A sum of squares for the XY model on two triangles that share a side

Each site has a spin ½ with Pauli matrices X, Y, Z, and a string is a product of these. Enclose the lowest eigenvalue E₀ of
  (a) H = 3X₁X₂ + 3X₁X₃ + 3X₂X₃ + 3X₂X₄ + 3X₃X₄ + Y₁Y₂ + Y₁Y₃ + Y₂Y₃ + Y₂Y₄ + Y₃Y₄
  (b) H = 2X₁X₂ + 2X₁X₃ + X₂X₃ + 2X₂X₄ + 2X₃X₄ + Y₁Y₂ + 2Y₁Y₃ + 2Y₂Y₃ + Y₂Y₄ + 2Y₃Y₄
  (c) H = 2X₁X₂ + 2X₁X₃ + 2X₂X₃ + 2X₂X₄ + 2X₃X₄ − Y₁Y₂ − Y₁Y₃ − Y₂Y₃ − Y₂Y₄ − Y₃Y₄

Bounds are rounded outwards (lower ones down, upper ones up). Percentages come from the rounded numbers as printed.

(a) Giving each term its own lowest eigenvalue, E₀ ≥ −20. The aim is to write the energy as a constant plus squares A†A, whose means cannot be negative. H is unchanged by the site permutations (1 4) and (2 3). Average the ground state over the group that these generate, and write ≃ between operators that then have equal means. Then H ≃ 12X₁X₂ + 3X₂X₃ + 4Y₁Y₂ + Y₂Y₃. In A†A, two strings with real coefficients leave a cross term only if they commute, and a relative factor i reverses that. Take
  A₁ = 2X₂X₃ + X₂X₄ + 6Y₂Y₃ − 12iY₂Z₃X₄ + 4iZ₂X₃Y₄ − iX₂Z₃Y₄ − 6Z₂Z₃ + 2Z₃Z₄
    A₁†A₁ = 242 + 148X₃X₄ + 52Y₂Y₄ + 44Y₃Y₄ + 16Y₂Y₃ + 2Z₃Z₄ + 72X₂X₃ + 140X₂X₄ ≃ 242 + 288X₁X₂ + 96Y₁Y₂ + 16Y₂Y₃ + 2Z₁Z₂ + 72X₂X₃
Let W = A₁†A₁, and compare it with the energy term by term:
operator | coefficient in W | in 24H
X₁X₂ | 288 | 288
X₂X₃ | 72 | 72
Y₁Y₂ | 96 | 96
Y₂Y₃ | 16 | 24
Z₁Z₂ | 2 | 0
1 | 242 | 0
So 24H ≃ W − 242 + 8Y₂Y₃ − 2Z₁Z₂. As ⟨W⟩ ≥ 0 and no string's mean exceeds 1 in size, E₀ ≥ (−242 − 8 − 2)/24 = −21/2 = −10.5.

For an upper bound, take these blocks side by side (unnormalized, with Z = 1 on ↑):
  2|↑↑⟩ − 3|↑↓⟩ + 3|↓↑⟩ − 2|↓↓⟩ on sites 1 and 2, with ⟨X₁⟩ = 12/13, ⟨Y₁⟩ = ⟨Y₂⟩ = 0, ⟨X₂⟩ = −12/13, ⟨X₁X₂⟩ = −1, ⟨Y₁Y₂⟩ = −5/13
  2|↑↑⟩ + 3|↑↓⟩ − 3|↓↑⟩ − 2|↓↓⟩ on sites 3 and 4, with ⟨X₃⟩ = −12/13, ⟨Y₃⟩ = ⟨Y₄⟩ = 0, ⟨X₄⟩ = 12/13, ⟨X₃X₄⟩ = −1, ⟨Y₃Y₄⟩ = −5/13
A term's mean is the product of its parts' means in the blocks. This gives ⟨H⟩ = 3·(−1) + 3·(12/13)·(−12/13) + 3·(−12/13)·(−12/13) + 3·(−12/13)·(12/13) + 3·(−1) − 5/13 − 5/13 = −1576/169 ≤ −9.3254.

Hence −10.5 ≤ E₀ ≤ −9.3254, a gap of 13% of the trial energy's depth below the spectrum's mean (at 0). Numerically (uncertified) E₀ ≈ −10.0000, so the upper bound has 57% of the slack.

(b) Term by term, E₀ ≥ −17. H is unchanged by the site permutation (1 4). Average the ground state over the group that this generates, and write ≃ between operators that then have equal means. Then H ≃ 4X₁X₂ + 4X₁X₃ + X₂X₃ + 2Y₁Y₂ + 4Y₁Y₃ + 2Y₂Y₃. Take
  A₁ = 2 + 4X₁X₃ + 6X₂X₃ + 4X₂X₄ − Y₂Y₃ + 5iY₁X₂Z₃ − 3Z₂Z₃
    A₁†A₁ = 107 + 16X₁X₃ + 18X₂X₃ + 16X₂X₄ + 32Y₂Y₃ + 48X₁X₂ + 32X₁X₂X₃X₄ + 48X₃X₄ + 60Y₁Y₃ + 30Y₁Y₂ ≃ 107 + 64X₁X₃ + 18X₂X₃ + 64X₁X₂ + 32Y₂Y₃ + 32X₁X₂X₃X₄ + 60Y₁Y₃ + 30Y₁Y₂
Let W = A₁†A₁:
operator | in W | in 16H
X₁X₂ | 64 | 64
X₁X₃ | 64 | 64
X₂X₃ | 18 | 16
Y₁Y₂ | 30 | 32
Y₁Y₃ | 60 | 64
Y₂Y₃ | 32 | 32
X₁X₂X₃X₄ | 32 | 0
1 | 107 | 0
So 16H ≃ W − 107 − 2X₂X₃ + 2Y₁Y₂ + 4Y₁Y₃ − 32X₁X₂X₃X₄. Thus E₀ ≥ (−107 − 2 − 2 − 4 − 32)/16 = −147/16 = −9.1875.

For an upper bound, start from the state with X₁X₂ = Y₁Y₂ = X₃X₄ = Y₃Y₄ = −1. With c = cos θ and s = sin θ, U = exp(iθG/2) has U†PU = cP + i·sPG if P anticommutes with G. Apply U in turn for
  G = Z₁Y₂X₃, c₁ = 21/29, s₁ = 20/29
  G = X₁Z₂Y₄, c₂ = 12/13, s₂ = −5/13
Only products of the fixed strings have nonzero means in the starting state, so ⟨X₁X₂⟩ = ⟨X₃X₄⟩ = −c₂ = −12/13, ⟨X₁X₃⟩ = ⟨X₂X₄⟩ = −s₁ = −20/29, ⟨X₂X₃⟩ = s₁c₂ = 240/377, ⟨Y₁Y₂⟩ = ⟨Y₃Y₄⟩ = −c₁ = −21/29, ⟨Y₁Y₃⟩ = ⟨Y₂Y₄⟩ = s₂ = −5/13, ⟨Y₂Y₃⟩ = −c₁s₂ = 105/377. This gives ⟨H⟩ = 2·(−12/13) + 2·(−20/29) + 240/377 + 2·(−20/29) + 2·(−12/13) − 21/29 + 2·(−5/13) + 2·(105/377) − 5/13 + 2·(−21/29) = −3236/377 ≤ −8.5835.

Hence −9.1875 ≤ E₀ ≤ −8.5835, a gap of 7.0% of the trial energy's depth below the spectrum's mean (at 0). Numerically E₀ ≈ −8.8325, so the lower bound has 59% of the slack.

(c) Term by term, E₀ ≥ −15. H is unchanged by the site permutations (1 4) and (2 3). Average the ground state over the group that these generate, and write ≃ between operators that then have equal means. Then H ≃ 8X₁X₂ + 2X₂X₃ − 4Y₁Y₂ − Y₂Y₃. Take
  A₁ = 1 + 5X₁X₂ + 2X₁X₃ + 10X₂X₃ + iX₁Z₂Y₄ − 5iX₂Z₃Y₄ + Z₂Z₃
    A₁†A₁ = 157 + 50X₁X₂ + 104X₁X₃ + 40X₂X₃ + 2Z₂Z₃ + 20Y₂Y₄ − 20X₁X₂Y₃Y₄ + 20X₁Y₂X₃Y₄ − 100Y₃Y₄ − 20Y₂Y₃ ≃ 157 + 154X₁X₂ + 40X₂X₃ + 2Z₂Z₃ − 80Y₁Y₂ − 20Y₂Y₃
Let W = A₁†A₁:
operator | in W | in 20H
X₁X₂ | 154 | 160
X₂X₃ | 40 | 40
Y₁Y₂ | −80 | −80
Y₂Y₃ | −20 | −20
Z₂Z₃ | 2 | 0
1 | 157 | 0
So 20H ≃ W − 157 + 6X₁X₂ − 2Z₂Z₃. Thus E₀ ≥ (−157 − 6 − 2)/20 = −33/4 = −8.25.

For an upper bound, start from the uniform mixture with X₁X₂ = X₁X₃ = X₃X₄ = −1. Apply U in turn for
  G = Z₁X₂Y₃, c₁ = 15/17, s₁ = 8/17
  G = Z₁Y₂X₃, c₂ = 4/5, s₂ = 3/5
  G = Y₂X₃Z₄, c₃ = 24/25, s₃ = 7/25
  G = X₁Z₃Y₄, c₄ = 24/25, s₄ = 7/25
Then ⟨X₁X₂⟩ = ⟨X₃X₄⟩ = −c₁c₃ = −72/85, ⟨X₁X₃⟩ = ⟨X₂X₄⟩ = −c₂c₄ = −96/125, ⟨X₂X₃⟩ = c₁c₂c₃c₄ + s₁s₂s₃s₄ = 35736/53125, ⟨Y₁Y₂⟩ = s₂c₄ = 72/125, ⟨Y₁Y₃⟩ = s₁c₃ = 192/425, ⟨Y₂Y₃⟩ = s₁s₂c₃c₄ + c₁c₂s₃s₄ = 16764/53125, ⟨Y₂Y₄⟩ = c₁s₃ = 21/85, ⟨Y₃Y₄⟩ = c₂s₄ = 28/125. This gives ⟨H⟩ = 2·(−72/85) + 2·(−96/125) + 2·(35736/53125) + 2·(−96/125) + 2·(−72/85) − 72/125 − 192/425 − 16764/53125 − 21/85 − 28/125 ≤ −6.9292.

Hence −8.25 ≤ E₀ ≤ −6.9292, a gap of 19% of the trial energy's depth below the spectrum's mean (at 0). Numerically E₀ ≈ −8.0084, so the upper bound has 82% of the slack.